Moment hierarchy for the spin-1/2 XY model in a field on a six-coordinated trigonal net, J = (1, 0.3), h = 0.6

Spins 1/2 with Pauli matrices X, Y, Z sit on an infinite six-coordinated trigonal net. Its 3D cell has three sites (A1 to A3), and A1(1,0,0) is A1 shifted by (1,0,0) cells. Each cell's nine bonds form two symmetry classes:
class 1, J₁ = 1: A1–A1(1,0,0), A2–A2(1,0,0), A3–A3(1,0,0) (making chains)
class 2, J₂ = 0.3: A1–A2, A1–A2(1,0,−1), A1–A3(1,−1,0), A1–A3(−1,0,−1), A2–A3, A2–A3(−1,−1,0) (making separate nets)
H = Σ J (XᵢXⱼ + YᵢYⱼ) − h Σ Zᵢ counts each bond once, with h = 0.6. Bound the ground-state energy per site, e.

Bounds and proved ranges are rounded outwards (lower ends down, upper ends up). Gaps and percentages come from the printed numbers.

Let t₁, t₂ be the means of ⟨XX + YY⟩ over each class and m that of ⟨Z⟩ over the sites. Then e = t₁ + 0.6 t₂ − 0.6 m. Averaged over spin rotations about z, a bond has ⟨XX⟩ = ⟨YY⟩ = t/2. Squares give a first bound. Products are symmetrized, so that anticommuting strings cancel, and a string outside H is bounded by ±1.
Call A1 site 0 and A1(1,0,0), A1(−1,0,0), A2, A2(1,0,−1), A3(1,−1,0), A3(−1,0,−1) sites 1 to 6, with T₁ = X₀X₁+X₀X₂+Y₀Y₁+Y₀Y₂, T₂ = X₀X₃+X₀X₄+X₀X₅+X₀X₆+Y₀Y₃+Y₀Y₄+Y₀Y₅+Y₀Y₆ and T₃ = Z₀. For V = −4.3 − 0.83 T₁ − 0.25 T₂ + T₃,
  0 ≤ V² = 18.49 + 7.138 T₁ + 2.15 T₂ − 8.6 T₃ + 0.6889 T₁² + 0.415 T₁T₂ − 1.66 T₁T₃ + 0.0625 T₂² − 0.5 T₂T₃ + T₃².
On average T₁ = 2t₁, T₂ = 4t₂, T₃ = m, T₁² ≤ 12, T₁T₂ ≤ 16, T₁T₃ = 0, T₂² ≤ 40, T₂T₃ = 0 and T₃² = 1, so 14.276 t₁ + 8.6 t₂ − 8.6 m ≥ −36.8968.
Multiplying by 3/43 gives e ≥ −2.5742 + R, with the remainder R = 0.004 t₁. Since t₁ ≥ −2, R ≥ −0.008. So e ≥ −2.5822.

Any state bounds e from above. These repeat a unit along the given cell vectors, perhaps with commuting or disjoint gates on top, so that interval arithmetic can evaluate them on the infinite lattice.
optimized unit | repeated by | e ≤
six unentangled spins | (2,0,0) (1,−1,0) (0,1,−1) | −1.3692
six spins with 18 commuting gates exp(−iθSᶻSᶻ), one a bond, in local axes | (2,0,0) (1,−1,0) (0,1,−1) | −1.5020
one 16-site and one 8-site cluster | (3,0,1) (3,−1,0) (2,1,−1) | −1.4975
one 12-site and one 6-site cluster joined by four 4-site gates | (3,−1,0) (2,1,−1) (1,0,1) | −1.5175

The matrix ⟨P†Q⟩ over any list of operators is positive semidefinite in every state. A ground state averaged over symmetries keeps its energy, so entries can be equated under translations and 12 point operations, and many vanish or coincide by spin symmetries and time reversal. Optimizing over the remaining entries, or moments, is a semidefinite program, whose dual certificate is verified in interval arithmetic. The list is centred on A1, with 1 included, and reach is the sum of an operator's sites' distances from the centre, in bonds. For example, with A1, A1(1,0,0), A2, A1(−1,0,0) as sites 0 to 3, the matrix's real part includes
P \ Q | X₀ | X₁ | X₂ | iZ₀Y₂ | iZ₀Y₃
X₀ | 1 | (1/2)t₁ | (1/2)t₂ | (1/2)t₂ | (1/2)t₁
X₁ | (1/2)t₁ | 1 | ⟨X₁X₂⟩ | 0 | 0
X₂ | (1/2)t₂ | ⟨X₁X₂⟩ | 1 | −⟨Z₀Z₂⟩ | 0
iZ₀Y₂ | (1/2)t₂ | 0 | −⟨Z₀Z₂⟩ | 1 | ⟨Y₂Y₃⟩
iZ₀Y₃ | (1/2)t₁ | 0 | 0 | ⟨Y₂Y₃⟩ | 1

rung | operators added (how many) | moments | e ≥ | relative gap to −1.5175 | uncertified t₁, t₂, m | seconds
1 | X, Y, Z to reach 1 (21); H's own bond strings to reach 1 (12) | 25 | −2.2628 | 49% | −1.41, −1.41, 0.0002 | <0.1
2 | X, Y, Z to reach 2 (87) | 115 | −1.9587 | 29% | −1.33, −0.93, 0.12 | <0.1
3 | other Pauli strings on bonds to reach 1 (42) | 198 | −1.7234 | 14% | −1.24, −0.64, 0.17 | <0.1
4 | products of spins two steps apart to reach 2 (333) | 1386 | −1.6808 | 11% | −1.22, −0.63, 0.15 | 2
5 | X, Y, Z to reach 3 (243) | 2701 | −1.6550 | 9.1% | −1.19, −0.61, 0.17 | 8
Three-spin products live on connected triples.

Starting from rung 4's −1.6808, each group of operators is either dropped or extended by one shell, and the extensions' gains were used to choose rung 5:
operators | e ≥ if dropped | next reach (how many) | moments | e ≥ if extended
X, Y, Z | −1.6964 | 3 (243) | 2701 | −1.6550
H's own bond strings | −1.6892 | 3 (72) | 2038 | −1.6779
other Pauli strings on bonds | −1.7036 | 3 (252) | 3183 | −1.6611
products of spins two steps apart | −1.7234 | 3 (513) | 2731 | −1.6749
three-spin products | absent | 2 (405) | 1520 | −1.6651
Dropping products of spins two steps apart costs most, 0.0426 or 26% of that rung's gap. Of the extensions that were run, that of X, Y, Z gains most, 0.0258 or 16% of that rung's gap.

Rung 5 raises the −2.5822 worked out above to −1.6550, with a separate certificate that isn't printed. So −1.6550 ≤ e ≤ −1.5175, which is 0.1483 to 0.2858 below the unentangled state's −1.3692. Diagonalizing 15 sites with periods (2,0,1) (2,−1,0) (1,1,−1) gives an uncertified −1.5135, which the upper bound rules out for the infinite lattice. Minimizing and maximizing a mean under rung 4 and e ≤ −1.5175 bounds it too.
symmetry-averaged mean | rung 5, uncertified | best trial state | proved range
t₁ | −1.188 | −1.173 | −1.360 to −0.833
t₂ | −0.609 | −0.393 | −0.932 to −0.176
m | 0.168 | 0.180 | −0.136 to 0.454
XX on A1–A2(1,0,0) (2 steps) | 0.195 | not run | −0.001 to 0.327
XX on A1–A2(2,0,0) (2 steps) | −0.085 | not run | −0.387 to 0.269
XX on A1–A2(0,−1,0) (3 steps) | −0.331 | not run | −0.598 to 0.411
XX on A1–A2(3,0,0) (3 steps) | −0.015 | not run | not run
XX on A1–A1(0,1,0) (4 steps) | 0.180 | not run | not run

At other values of h, rung 4 and a state with commuting gates, its repeating unit and angles chosen afresh for each row, give these bounds, beside the rung's uncertified means:
h | e ≥ | e ≤ | relative gap | t₁ | t₂ | m | XX on A1–A2(1,0,0)
0 | −1.6375 | −1.4490 | 13% | −1.26 | −0.63 | 0.00 | 0.21
0.2 | −1.6420 | −1.4548 | 13% | −1.25 | −0.63 | 0.05 | 0.21
0.4 | −1.6563 | −1.4724 | 12% | −1.24 | −0.63 | 0.10 | 0.21
0.8 | −1.7157 | −1.5440 | 11% | −1.18 | −0.62 | 0.20 | 0.21
1 | −1.7615 | −1.5989 | 10% | −1.14 | −0.61 | 0.26 | 0.20
1.4 | −1.8883 | −1.7501 | 7.9% | −1.02 | −0.56 | 0.38 | 0.19